The saturation field of the spin-3/2 XXZ J₁–J₂ chain with single-ion anisotropy

Each site n ∈ ℤ has a spin Sₙ of length 3/2 (ħ = 1), and

H = H₀ − h Sᶻ_total, with H₀ = Σₙ [−(SˣₙSˣₙ₊₁ + SʸₙSʸₙ₊₁) + 0.5 (SᶻₙSᶻₙ₊₁ + SˣₙSˣₙ₊₂ + SʸₙSʸₙ₊₂) − 0.25 SᶻₙSᶻₙ₊₂ + 2 (Sᶻₙ)²].

Bracket h_sat, the least h at which the polarized state is a ground state.

Upper bounds are rounded up.

The polarized state has ⟨H₀⟩ = 0.5 × 9/4 − 0.25 × 9/4 + 2 × 9/4 = 5.0625 per site. A magnon (one spin lowered by a step) of momentum k costs h + T(k), with T(k) = −4.75 − 3 cos k + 1.5 cos 2k.

With u = cos k, h + T = h + 3u² − 3u − 6.25. This is h − 6.25 at k = 0 and h − 0.25 at k = π. Over all k, the largest root in h occurs at cos k = 1/2. Below it a magnon lowers the energy, so h_sat ≥ h₁ = 7, where h + T = 3(u − 0.5)².

For each spin let ν = s − Sᶻ and β = S⁺/√(2s). Then, summing the quadratic form over sites, H = const + β†(h + T)β + V, with

V = Σₙ [0.5 νₙνₙ₊₁ − 0.25 νₙνₙ₊₂ + (h + 1.25) νₙ(νₙ − 1)/3].

At h = 7, with |A|² = A†A, β†(h + T)β = Σₙ [(1/4) |S⁺ₙ − S⁺ₙ₊₁ + S⁺ₙ₊₂|²]. Magnons attract through νₙνₙ₊₂, so h₁ might not suffice.

From above, H is the sum of the translates of

K = −(1/2) (Sˣ₁Sˣ₂ + Sʸ₁Sʸ₂ + Sˣ₂Sˣ₃ + Sʸ₂Sʸ₃) + (1/4) (Sᶻ₁Sᶻ₂ + Sᶻ₂Sᶻ₃) + (1/2) (Sˣ₁Sˣ₃ + Sʸ₁Sʸ₃) − (1/4) Sᶻ₁Sᶻ₃ + (2/3) [(Sᶻ₁)² + (Sᶻ₂)² + (Sᶻ₃)²] − h[(1/3) (Sᶻ₁ + Sᶻ₂ + Sᶻ₃)],

whose polarized state lies below all its states with 1, 2, 3 and 4 magnons beyond h ≈ 7.8971, 6.422, 5.670 and 4.614 respectively (no larger number needs more than the highest of these), so h_sat ≤ 7.898. Adding to K the best terms that cancel between translates gives 7.00001.

So 7 ≤ h_sat ≤ 7.00001, which is within 0.00001 of h₁. The upper bound comes from K with the best terms added, by a separate certificate that is not printed.

With coupling g on (Sᶻₙ)², the cluster S₁…S₄ confirms each h₁ as h_sat to 0.00001:

g | h₁ | reached at
0.5 | 4 | cos k = 1/2
1 | 5 | cos k = 1/2
3 | 9 | cos k = 1/2
4 | 11 | cos k = 1/2
6 | 15 | cos k = 1/2